A two-dimensional exciton moving across a magnetic field

An electron and a hole with mass ratio m_h/m_e = 3 have pseudomomentum K = 1 across a field B = 4, which puts their guiding centres K/B = 0.25 apart. In units with reduced mass and Coulomb coupling 1, their relative motion has H = ½(p + A)² + 1.5(x − 0.25)² + 1.5y² − 1/r, with A = (−y, x). Enclose E, the lowest level, in the 2D continuum.

Bounds, including intermediate ones, are rounded outwards (lower ones down, upper ones up). Gaps and percentages come from the printed numbers.

Expanded, H = H₀ − 1/r with H₀ = ½p² + 2r² − 0.75x + L_z + 0.09375. Its normal modes have Ω⁴ − 10Ω² + 9 = 0, or Ω = 1 and 3. So its spectrum starts at E₀ = 2.

By the diamagnetic inequality, 0.435(p + A)² − 1/r ≥ −2/0.87. The rest of H is at least 0.637, so E ≥ −1.662. Giving 0.33p² to the attraction puts its level n = 1/2 at −2/0.66. Then H₀ − 0.33p² has Ω⁴ − 4.72Ω² + 0.1296 = 0, or Ω = 0.1662 and 2.166; and a classical minimum of −11/64, so it's at least 0.994. Together, E ≥ −2.037. From above, the trial function e^(−λr) with n, m = 1/2, 0 has ⟨H⟩ = 0.5λ² − 2λ + 0.09375 + 3/λ², and λ = 2.4 gives E ≤ −1.305.

To prove E ≥ ε, show that H − ε has no negative eigenvalue. For a share t of the kinetic energy, write H − ε = [t(p² + λ²)/2 − 1/r] + W. The bracket is diagonal in the Sturmians, which are Coulomb functions with the common exponent λ and ⟨1/r⟩ = 1. Its entries are tλn − 1, with n = radial nodes + |m| + ½, so only the first few are negative. If W ≥ 0, then W ≥ WP(PWP)⁻¹PW for any projector P (Aronszajn), and with P on a few Sturmians that leaves a finite matrix. For one function φ, with w = ⟨s, Wφ⟩ on each Sturmian s, the determinant changes sign, so that one negative eigenvalue is lifted, if ⟨φ, Wφ⟩ + Σw²/(tλn − 1) < 0. Sturmians left out of a table have w = 0.

Take t = 0.58, λ = 3 and ε = −1.412. Then H₀ − 0.29p² has Ω⁴ − 5.36Ω² + 0.4624 = 0, or Ω = 0.29615 and 2.2961; and a classical minimum of −87/1088, so it's at least 1.2161. That is at least ε + tλ²/2 = 1.198, so W ≥ 0. For the single Sturmian φ with n, m = 1/2, 0, which L_z annihilates,
  Wφ = [0.63/r − 2.99425 + 2r² − 0.75x]φ.
The table has each operator's element between s and φ at λ = 1. By scaling, w is their sum with the weights −2.99425/3 ≈ −0.99808, 2/3³ ≈ 0.074074 and −0.75/3² ≈ −0.083333, plus 0.63 for s = φ.
s (n, m) | overlap | r² | x | w | tλn − 1 | w²/(tλn − 1)
1/2, 0 | 1/2 | 3/4 | 0 | 0.1865 | −0.13 | −0.2676
3/2, 0 | −1/2 | −9/4 | 0 | 0.3324 | 1.61 | 0.06863
3/2, 1 | 0 | 0 | 3√2/8 | −0.04419 | 1.61 | 0.0012
3/2, −1 | 0 | 0 | 3√2/8 | −0.04419 | 1.61 | 0.0012
5/2, 0 | 0 | 9/4 | 0 | 0.1667 | 3.35 | 0.008295
5/2, 1 | 0 | 0 | −√6/8 | 0.02552 | 3.35 | 1.9e-4
5/2, −1 | 0 | 0 | −√6/8 | 0.02552 | 3.35 | 1.9e-4
7/2, 0 | 0 | −3/4 | 0 | −0.05556 | 5.09 | 6.1e-4
The last column and ⟨φ, Wφ⟩ = 0.1865 add up to −7.9e-4 < 0. That lifts the bracket's only negative entry, so E ≥ −1.412.

A mixture φ = Σ c·s does better, at t = 0.36, λ = 4 and ε = −1.4. Then H₀ − 0.18p² has Ω⁴ − 7.12Ω² + 2.4336 = 0, or Ω = 0.6 and 2.6; and a classical minimum of −9/416, so it's at least 1.5783. That covers ε + tλ²/2 = 1.48. With ⟨X⟩ for ⟨s, Xφ⟩ at λ = 4,
  w = ⟨s, Wφ⟩ = 2.56·n·c − 6.50625⟨1⟩ + 2⟨r²⟩ − 0.75⟨x⟩, as L_z annihilates φ.
s (n, m) | c | ⟨1⟩ | ⟨r²⟩ | ⟨x⟩ | w | tλn − 1 | w²/(tλn − 1)
1/2, 0 | 5 | 0.75000 | 0.093750 | 0 | 1.7078 | −0.28 | −10.416
3/2, 0 | −1 | −1.0000 | −0.32813 | 0 | 2.0100 | 1.16 | 3.4828
3/2, 1 | 0 | 0 | 0 | 0.26517 | −0.19888 | 1.16 | 0.0341
3/2, −1 | 0 | 0 | 0 | 0.26517 | −0.19888 | 1.16 | 0.0341
5/2, 0 | 0 | 0.250000 | 0.421875 | 0 | −0.78281 | 2.6 | 0.23569
5/2, 1 | 0 | 0 | 0 | −0.22964 | 0.17223 | 2.6 | 0.0114
5/2, −1 | 0 | 0 | 0 | −0.22964 | 0.17223 | 2.6 | 0.0114
7/2, 0 | 0 | 0 | −0.234375 | 0 | −0.46875 | 4.04 | 0.0544
7/2, 1 | 0 | 0 | 0 | 0.054127 | −0.040595 | 4.04 | 4.08e-4
7/2, −1 | 0 | 0 | 0 | 0.054127 | −0.040595 | 4.04 | 4.08e-4
9/2, 0 | 0 | 0 | 0.046875 | 0 | 0.093750 | 5.48 | 0.00160
Here Σ cw = 6.529 and the last column sums to −6.550. Their total is negative, so E ≥ −1.4.

Now P takes all Sturmians with n ≤ N. The upper bound is Rayleigh–Ritz's in the same shells, with its own λ, and both are checked in interval arithmetic.
N | functions | λ | t | lower | upper | gap/binding | seconds, given λ
1/2 | 1 | 2.8 | 0.634 | −1.406 | −1.305 | 0.030 | 0.05
3/2 | 4 | 4 | 0.369 | −1.3884 | −1.366 | 0.0066 | 0.04
5/2 | 9 | 5 | 0.2485 | −1.3844 | −1.3770 | 0.0022 | 0.04
9/2 | 25 | 5 | 0.2483 | −1.38151 | −1.38125 | 7.7e-5 | 0.04
13/2 | 49 | 6 | 0.1771 | −1.381365 | −1.3813490 | 4.7e-6 | 0.06
19/2 | 100 | 5 | 0.24 | −1.381353772 | −1.381353701 | 2.1e-8 | 0.04
The binding energy obeys 3.381353701 ≤ E₀ − E ≤ 3.381353772, and relative gaps use its lower end. The earlier lower bounds fall short of the best upper one by 8.3% (diamagnetic inequality), 19% (shared kinetic energy), 0.91% (one-function projection) and 0.55% (mixture).

Perturbation theory from −2 adds 0.84375 at first order, and −159/256 (|m| = 0) and −0.04614 (|m| = 1) at second order. Its total, −1.823, is below the best lower bound by 13% of the binding energy.

Keeping only the lowest angular momenta, at N = 9/2 and the same λ, with t searched afresh:
max abs(m) | its weight in ψ at N = 19/2 (uncertified) | lower | upper
0 | 0.9957 | −1.3851 | −1.365
1 | 0.0042 | −1.38165 | −1.38117
2 | 1.7e-5 | −1.38153 | −1.38125
3 | 8.9e-8 | −1.38152 | −1.38125

The best Ritz function's moments (uncertified), with the first trial's in brackets, are ⟨1/r⟩ ≈ 4.66 (4.80), ⟨x²⟩ ≈ 0.114 (0.130), ⟨y²⟩ ≈ 0.111 (0.130), ⟨x⟩ ≈ 0.0417 (0) and ⟨L_z⟩ ≈ −0.00194 (0).

Varying m_h/m_e, which leaves E₀ the same:
m_h/m_e | binding at least | at most
1.25 | 3.3615 | 3.3618
2 | 3.3694 | 3.3698
3 | 3.3813 | 3.3814
5 | 3.3990 | 3.3991

The lowest level of H + gx is concave in g, and its slope is the mean ⟨x⟩. So the chords between lower bounds at ±g and E ≤ −1.381353701 enclose that mean.
g | lower at g | lower at −g | mean ≥ | ≤
0.2 | −1.374151863 | −1.390850763 | 0.036 | 0.048
0.02 | −1.380531244 | −1.382199237 | 0.0411 | 0.0423
0.002 | −1.381270488 | −1.381437286 | 0.04160 | 0.04180
The exciton's velocity is dE/dK = 0.75·(0.25 − ⟨x⟩), so 0.15615 ≤ dE/dK ≤ 0.15630, against 0.1875 without the field.